Envelope bounds from Coulomb and oscillator tangents

(a) A particle in three dimensions has H = −∇² + V with V = r/2 − 1/(2√r) (ħ²/2m = 1). E(n, ℓ) is the level with n radial nodes and angular momentum ℓ. Enclose E(0, 0), E(1, 0) and E(2, 1).
(b) As in (a), with V = r/2 − 4/√r.
(c) As in (a), with V = r/2 − 8/√r.

Bounds are rounded outwards (lower ones down, upper ones up). Percentage gaps come from the rounded numbers as printed.

(a) Here V′ = 1/2 + 1/(4r^(3/2)), and
  (r²V′)′ = r + 1/(8√r) ≥ 0
  (V′/r)′ = −1/(2r²) − 5/(8r^(7/2)) ≤ 0
So V is convex in −1/r and concave in r². It lies above each tangent A − Z/r, with levels A − Z²/(2n + 2ℓ + 2)², and below each tangent B + ω²r², with levels B + ω(4n + 2ℓ + 3).

E(0, 0). The best Coulomb contact solves r³V′ = 2, near r = 1.46. At r = 25/16, Z = r²V′ = 785/512 and A = V + rV′ = 109/80, so E ≥ 109/80 − (785/1024)² > 0.77. For the oscillator r³V′ = 9/2 near 1.97. At r = 16/9, ω² = V′/(2r) = 1395/8192 and B = V − rV′/2 = −7/288, so E ≤ −7/288 + 3√(1395/8192) < 1.22.

E(1, 0). The best Coulomb contact solves r³V′ = 8, near r = 2.42. At r = 9/4, Z = r²V′ = 93/32 and A = V + rV′ = 25/12, so E ≥ 25/12 − (93/128)² = 76453/49152 > 1.55. For the oscillator r³V′ = 49/2 near 3.57. At r = 4, ω² = V′/(2r) = 17/256 and B = V − rV′/2 = 11/16, so E ≤ 11/16 + 7√(17/256) = 11/16 + 7√17/16 < 2.50.

E(2, 1). The best Coulomb contact solves r³V′ = 32, near r = 3.92. At r = 4, Z = r²V′ = 17/2 and A = V + rV′ = 31/8, so E ≥ 31/8 − (17/16)² = 703/256 > 2.74. For the oscillator r³V′ = 169/2 near 5.46. At r = 49/9, ω² = V′/(2r) = 6417/134456 and B = V − rV′/2 = 551/504, so E ≤ 551/504 + 13√(6417/134456) < 3.94.

The bounds, and their gap as a share of the state's kinetic energy, are
level | lower | upper | numerical (uncertified) | kinetic energy (uncertified) | gap
E(0, 0) | 0.77 | 1.22 | 1.075 | 0.561 | 80%
E(1, 0) | 1.55 | 2.50 | 2.260 | 0.912 | 104%
E(2, 1) | 2.74 | 3.94 | 3.661 | 1.35 | 89%

(b) Here V′ = 1/2 + 2/r^(3/2), and
  (r²V′)′ = r + 1/√r ≥ 0
  (V′/r)′ = −1/(2r²) − 5/r^(7/2) ≤ 0
So V is convex in −1/r and concave in r².

E(0, 0). The best Coulomb contact solves r³V′ = 2, near r = 0.882. At r = 81/100, Z = r²V′ = 42561/20000 and A = V + rV′ = −1271/900, so E ≥ −1271/900 − (42561/40000)² > −2.55. For the oscillator r³V′ = 9/2 near 1.37. At r = 25/16, ω² = V′/(2r) = 1524/3125 and B = V − rV′/2 = −231/64, so E ≤ −231/64 + 3√(1524/3125) < −1.51.

E(1, 0). The best Coulomb contact solves r³V′ = 8, near r = 1.83. At r = 16/9, Z = r²V′ = 344/81 and A = V + rV′ = 5/18, so E ≥ 5/18 − (86/81)² > −0.85. For the oscillator r³V′ = 49/2 near 3.03. At r = 25/9, ω² = V′/(2r) = 2097/12500 and B = V − rV′/2 = −83/36, so E ≤ −83/36 + 7√(2097/12500) < 0.57.

E(2, 1). The best Coulomb contact solves r³V′ = 32, near r = 3.39. At r = 49/16, Z = r²V′ = 4193/512 and A = V + rV′ = 215/112, so E ≥ 215/112 − (4193/4096)² > 0.87. For the oscillator r³V′ = 169/2 near 4.99. At r = 49/9, ω² = V′/(2r) = 4059/67228 and B = V − rV′/2 = −197/252, so E ≤ −197/252 + 13√(4059/67228) < 2.42.

The bounds, and their gap as a share of the state's kinetic energy, are
level | lower | upper | numerical (uncertified) | kinetic energy (uncertified) | gap
E(0, 0) | −2.55 | −1.51 | −2.118 | 1.32 | 79%
E(1, 0) | −0.85 | 0.57 | −0.078 | 1.38 | 103%
E(2, 1) | 0.87 | 2.42 | 1.860 | 1.68 | 92%

(c) Here V′ = 1/2 + 4/r^(3/2), and
  (r²V′)′ = r + 2/√r ≥ 0
  (V′/r)′ = −1/(2r²) − 10/r^(7/2) ≤ 0
So V is convex in −1/r and concave in r².

E(0, 0). The best Coulomb contact solves r³V′ = 2, near r = 0.606. At r = 9/16, Z = r²V′ = 1617/512 and A = V + rV′ = −229/48, so E ≥ −229/48 − (1617/1024)² > −7.27. For the oscillator r³V′ = 9/2 near 1.00. At r = 1, ω² = V′/(2r) = 9/4 and B = V − rV′/2 = −39/4, so E ≤ −39/4 + 3√(9/4) = −21/4 = −5.25.

E(1, 0). The best Coulomb contact solves r³V′ = 8, near r = 1.40. At r = 25/16, Z = r²V′ = 3185/512 and A = V + rV′ = −131/80, so E ≥ −131/80 − (3185/2048)² > −4.06. For the oscillator r³V′ = 49/2 near 2.55. At r = 9/4, ω² = V′/(2r) = 91/243 and B = V − rV′/2 = −293/48, so E ≤ −293/48 + 7√(91/243) < −1.82.

E(2, 1). The best Coulomb contact solves r³V′ = 32, near r = 2.90. At r = 25/9, Z = r²V′ = 1705/162 and A = V + rV′ = 17/45, so E ≥ 17/45 − (1705/1296)² > −1.36. For the oscillator r³V′ = 169/2 near 4.52. At r = 4, ω² = V′/(2r) = 1/8 and B = V − rV′/2 = −4, so E ≤ −4 + 13√(1/8) = 13√2/4 − 4 < 0.60.

The bounds, and their gap as a share of the state's kinetic energy, are
level | lower | upper | numerical (uncertified) | kinetic energy (uncertified) | gap
E(0, 0) | −7.27 | −5.25 | −6.559 | 2.62 | 77%
E(1, 0) | −4.06 | −1.82 | −3.033 | 2.10 | 107%
E(2, 1) | −1.36 | 0.60 | −0.322 | 2.14 | 92%